Building a superpotential for a spiked oscillator, one function at a time

In the continuum in three dimensions, H = −∇² + V(r) (ħ = 1, mass ½), with V(r) = r² + 0.1/r^(5/2). Bound the lowest level E with ℓ = 0 and with ℓ = 1 by factorizing H. Errors are relative to the kinetic energy.

Bounds are rounded outwards (lower ones down, upper ones up). Errors come from the printed numbers, unless stated otherwise.

For ℓ = 0 and any φ(r), let A = d/dr − 1/r + φ. On reduced radial functions H = A†A + L, where L = V + φ′ + 2φ/r − φ², so E ≥ inf L (Barta), as A†A ≥ 0. If the solution of Au = 0 has a finite norm and energy, it gives the upper bound ⟨L⟩. Maximizing inf L is a convex problem. Of 34 candidate terms, each step adds the one that does best and can be rounded and proved in interval arithmetic, with near ties going to the shorter formula. A few of the others, picked by rank, are compared with it, using unrounded and uncertified optima. The tables give each step's bounds, L at a few radii, and the time to round and prove the lower bound. Errors are measured from the middle of the node count's interval.

1. Alone, r leaves an error of 15%. Using r/√(25 + r²) instead would make it 1.3 times as large, and using r/(25 + r²) instead would make it 1.5 times as large. With φ = 0.98r, L = 0.1/r^(5/2) + 2.94 + 0.0396r² ≥ 3.05, tightest at r ≈ 1.3. Here u = r exp(−0.49r²).
2. Adding 1/r^(5/4) removes 95% of the error. That gain would be 74% as large with 1/r, 32% with r e^(−5r) and 7.5% with √r. With φ = 0.996r − 0.1476/r^(5/4), L = 0.07821424/r^(5/2) − 0.1107/r^(9/4) + 0.2940192/r^(1/4) + 2.988 + 0.007984r² ≥ 3.255, tightest at r ≈ 0.52 and 1.6. Here u = r exp(−0.5904/r^(1/4) − 0.498r²).
3. Adding r/(0.04 + r²) removes 52% of the error. That gain would be 53% as large with 1/(0.2 + r), 14% with r/√(0.04 + r²) and 3.4% with r e^(−r). With φ = 0.993r − 0.173/r^(5/4) + 0.0237r/(0.04 + r²), L = 0.070071/r^(5/2) − 0.12975/r^(9/4) + 0.343578/r^(1/4) + 2.979 + 0.013951r² + 0.0082002/(r^(1/4) (0.04 + r²)) + 0.0711/(0.04 + r²) − 0.0470682r²/(0.04 + r²) − 0.04796169r²/(0.04 + r²)² ≥ 3.2612, tightest at r ≈ 1.4.
4. Adding r e^(−r) removes 62% of the error. That gain would be 97% as large with r/√(1 + r²). With φ = 0.9964r − 0.178/r^(5/4) + 0.0328r/(0.04 + r²) − 0.0213r e^(−r), φ′ = 0.9964 + 0.2225/r^(9/4) − 0.82(1 + 5r)(5r − 1)/(1 + 25r²)² + 0.0213(r − 1)e^(−r) and L ≥ 3.2647, tightest at r ≈ 1.5.

A validated node count gives 3.266873 < E < 3.266874, with a kinetic energy near 1.40.
step | lower | error | upper | error | L(0.2) | L(0.7) | L(1.2) | L(1.7) | L(3) | time
1 | 3.05 | 15% | 3.40 | 9.5% | 8.53 | 3.20 | 3.06 | 3.08 | 3.30 | 5 ms
2 | 3.255 | 0.85% | 3.2681 | 0.088% | 3.662 | 3.257 | 3.257 | 3.256 | 3.279 | 20 ms
3 | 3.2612 | 0.41% | 3.26709 | 0.015% | 3.2786 | 3.2668 | 3.2617 | 3.2636 | 3.3156 | 50 ms
4 | 3.2647 | 0.16% | 3.26702 | 0.010% | 3.2909 | 3.2648 | 3.2648 | 3.2648 | 3.2748 | 0.1 s

Refitting without one term multiplies the final unrounded error by 480 (r), 30 (1/r^(5/4)), 5.4 (r/(0.04 + r²)) and 2.7 (r e^(−r)). At step 4 the dual optimum (uncertified), the lowest-energy distribution that these terms can't rule out, puts probabilities 0.0056, 0.3926 and 0.6018 at r ≈ 0.1436, 0.6427 and 1.577. Its ⟨r⟩ ≈ 1.20 and ⟨V⟩ ≈ 1.87 compare with the true 1.20 and 1.87.

For ℓ = 1, L = V + φ′ + 4φ/r − φ².

1. Alone, r leaves an error of 1.5%. Using r/√(25 + r²) instead would make it 3.6 times as large, and using r/(25 + r²) instead would make it 6.1 times as large. With φ = 0.99r, L = 0.1/r^(5/2) + 4.95 + 0.0199r² ≥ 5.031, tightest at r ≈ 1.5. Here u = r² exp(−0.495r²).
2. Adding 1/r^(5/4) removes 96% of the error. That gain would be 83% as large with 1/r. With φ = 0.9997r − 0.0428/r^(5/4), L = 0.09816816/r^(5/2) − 0.1177/r^(9/4) + 0.08557432/r^(1/4) + 4.9985 + 0.00059991r² ≥ 5.0651, tightest at r ≈ 1.0 and 2.7. Here u = r² exp(−0.1712/r^(1/4) − 0.49985r²).
3. Adding r/(0.25 + r²) removes 63% of the error. That gain would be 99% as large with e^(−r). With φ = 0.9991r − 0.05/r^(5/4) + 0.0078r/(0.25 + r²), L = 0.0975/r^(5/2) − 0.1375/r^(9/4) + 0.09991/r^(1/4) + 4.9955 + 0.00179919r² + 0.00078/(r^(1/4) (0.25 + r²)) + 0.039/(0.25 + r²) − 0.01558596r²/(0.25 + r²) − 0.01566084r²/(0.25 + r²)² ≥ 5.0661, tightest at r ≈ 0.67 and 1.8.

A validated node count gives 5.06669758 < E < 5.06669759, with a kinetic energy near 2.46.
step | lower | error | upper | error | L(0.5) | L(1) | L(1.5) | L(2) | L(3) | time
1 | 5.031 | 1.5% | 5.06759 | 0.036% | 5.521 | 5.070 | 5.031 | 5.047 | 5.136 | 7 ms
2 | 5.0651 | 0.065% | 5.066711 | 0.00055% | 5.0959 | 5.0651 | 5.0655 | 5.0655 | 5.0653 | 30 ms
3 | 5.0661 | 0.024% | 5.0667007 | 0.00013% | 5.06864 | 5.06654 | 5.06621 | 5.06623 | 5.06972 | 60 ms

At step 3 the dual optimum (uncertified), the lowest-energy distribution that these terms can't rule out, puts probabilities 0.1968 and 0.8032 at r ≈ 0.7197 and 1.742. Its ⟨r⟩ ≈ 1.54 and ⟨V⟩ ≈ 2.60 compare with the true 1.52 and 2.61.

These factorizations alone put the excitation energy between 1.7990 and 1.8021.